A waveguide of width 4 with two bulges

x | 0 | 2 | 3 | 6 | 8 | 11 | 17 | 19 | 21 | 27 | 29 | 33 | 34
ceiling | 4 | 3 | 4 | 2 | 1 | 5 | 5 | 3 | 2 | 3 | 1 | 0 | 0
floor | 0 | −2 | −3 | −2 | −1 | 0 | −1 | −3 | −5 | −4 | −6 | −5 | −4

Two hard walls run straight between these heights, and level beyond them. Bound the eigenvalues λₙ of −∇² below the continuum.

Bounds are rounded outwards (lower ones down, upper ones up), and all levels with the potential V are rounded down. Gaps and percentages come from the printed numbers.

The continuum's edge is π²/16 = 0.6168503. A cross-section of width w costs at least V = π²/w², so the lowest level of −f″ + Vf is a lower bound. Trial states f(x) times the local transverse ground state instead see W = V + (π²(a² + ab + b²)/3 + (a − b)²/4)/w², where a and b are the floor's and ceiling's slopes. So every level of −f″ + Wf is an upper bound (Born–Huang).

x | w | a, b | Ww²
0 to 2 | 4 to 5 | −1, −1/2 | 19π²/12 + 1/16 = 15.69
2 to 3 | 5 to 7 | −1, 1 | 4π²/3 + 1 = 14.16
3 to 6 | 7 to 4 | 1/3, −2/3 | 10π²/9 + 1/4 = 11.22
6 to 8 | 4 to 2 | 1/2, −1/2 | 13π²/12 + 1/4 = 10.94
8 to 11 | 2 to 5 | 1/3, 4/3 | 16π²/9 + 1/4 = 17.80
11 to 17 | 5 to 6 | −1/6, 0 | 109π²/108 + 1/144 = 9.968
17 to 19 | 6 | −1, −1 | 2π² = 19.74
19 to 21 | 6 to 7 | −1, −1/2 | 19π²/12 + 1/16 = 15.69
21 to 27 | 7 | 1/6, 1/6 | 37π²/36 = 10.14
27 to 29 | 7 | −1, −1 | 2π² = 19.74
29 to 33 | 7 to 5 | 1/4, −1/4 | 49π²/48 + 1/16 = 10.14
33 to 34 | 5 to 4 | 1, 0 | 4π²/3 + 1/4 = 13.41

At the energy edge − κ², the solution that decays on the left starts with f′/f = κ. By Sturm, a level lies lower exactly if f has a node or ends with f′/f < −κ. In unit steps, integrate with each step's least V at κ = 0.63, and with its largest W at κ = 0.57. The integration carries unrounded values.

to x | w there | least V | f′/f | largest W | f′/f
1 | 9/2 | 0.487 | 0.555 | 0.981 | 0.773
2 | 5 | 0.395 | 0.472 | 0.775 | 0.714
3 | 7 | 0.201 | 0.307 | 0.566 | 0.583
4 | 6 | 0.201 | 0.221 | 0.312 | 0.382
5 | 5 | 0.274 | 0.225 | 0.449 | 0.389
6 | 4 | 0.395 | 0.322 | 0.701 | 0.559
7 | 3 | 0.617 | 0.524 | 1.216 | 0.889
8 | 2 | 1.097 | 0.858 | 2.736 | 1.526
9 | 3 | 1.097 | 0.924 | 4.449 | 2.029
10 | 4 | 0.617 | 0.701 | 1.977 | 1.341
11 | 5 | 0.395 | 0.521 | 1.112 | 0.965
12 | 31/6 | 0.370 | 0.444 | 0.399 | 0.553
13 | 16/3 | 0.347 | 0.397 | 0.373 | 0.411
14 | 11/2 | 0.326 | 0.361 | 0.350 | 0.334
15 | 17/3 | 0.307 | 0.330 | 0.330 | 0.279
16 | 35/6 | 0.290 | 0.301 | 0.310 | 0.233
17 | 6 | 0.274 | 0.274 | 0.293 | 0.190
18 | 6 | 0.274 | 0.258 | 0.548 | 0.363
19 | 6 | 0.274 | 0.248 | 0.548 | 0.449
20 | 13/2 | 0.234 | 0.210 | 0.436 | 0.410
21 | 7 | 0.201 | 0.158 | 0.371 | 0.348
22 | 7 | 0.201 | 0.120 | 0.207 | 0.192
23 | 7 | 0.201 | 0.091 | 0.207 | 0.087
24 | 7 | 0.201 | 0.066 | 0.207 | −2×10⁻⁵
25 | 7 | 0.201 | 0.044 | 0.207 | −0.087
26 | 7 | 0.201 | 0.025 | 0.207 | −0.192
27 | 7 | 0.201 | 0.006 | 0.207 | −0.349
28 | 7 | 0.201 | −0.013 | 0.403 | −0.364
29 | 7 | 0.201 | −0.032 | 0.403 | −0.396
30 | 13/2 | 0.201 | −0.052 | 0.240 | −0.752
31 | 6 | 0.234 | −0.041 | 0.282 | −3.102
32 | 11/2 | 0.274 | 0.013 | 0.335 | node
33 | 5 | 0.326 | 0.114 | 0.406 | –
34 | 4 | 0.395 | 0.252 | 0.838 | –

The first ends above −0.63 with no node, so no level is below 0.2199. The second has a node, so λ₁ ≤ 0.2920. These and finer steps give these levels, where with V only the first is a bound:

step | levels with V | with W
1 | 0.2321, 0.3090, 0.3910, 0.4018, 0.4878, 0.5956 | 0.2867, 0.4174, 0.4570, 0.5871
1/4 | 0.2347, 0.3158, 0.4002, 0.4407, 0.5020, 0.61032 | 0.2839, 0.4053, 0.4444, 0.5711, 0.5762
1/32 | 0.2355, 0.3179, 0.4030, 0.4541, 0.5064, 0.61397 | 0.2831, 0.4019, 0.4411, 0.5571, 0.5669

Cutting off a lead 1.5 widths down with a Robin wall of coefficient κ leaves a tail that costs at least its threshold minus κ². So λₙ is at least the smaller of that and the cut region's n-th level, which finite elements bound by Lehmann–Goerisch. The same functions, with tails that decay at the rate κ, give upper bounds. Binding is the edge minus the upper bound.

n | κ | lower | upper | binding/edge | gap/binding
1 | 0.5932 | 0.264857 | 0.264859 | 57.1% | 0.00057%
2 | 0.4902 | 0.376441 | 0.376444 | 39.0% | 0.0012%
3 | 0.4413 | 0.422049 | 0.422051 | 31.6% | 0.0010%
4 | 0.3055 | 0.523460 | 0.523467 | 15.1% | 0.0075%
5 | 0.2936 | 0.530584 | 0.530586 | 14.0% | 0.0023%

Neumann cuts at x = 0 and 34 leave level 6 at or above 0.6597, so exactly five levels lie below the edge. Of the binding energies of the first five, in steps of 1/32, V gives 108%, 124%, 110%, 174% and 128%, and W gives 95%, 89%, 90%, 64% and 58%. The stepped V also has one spurious level.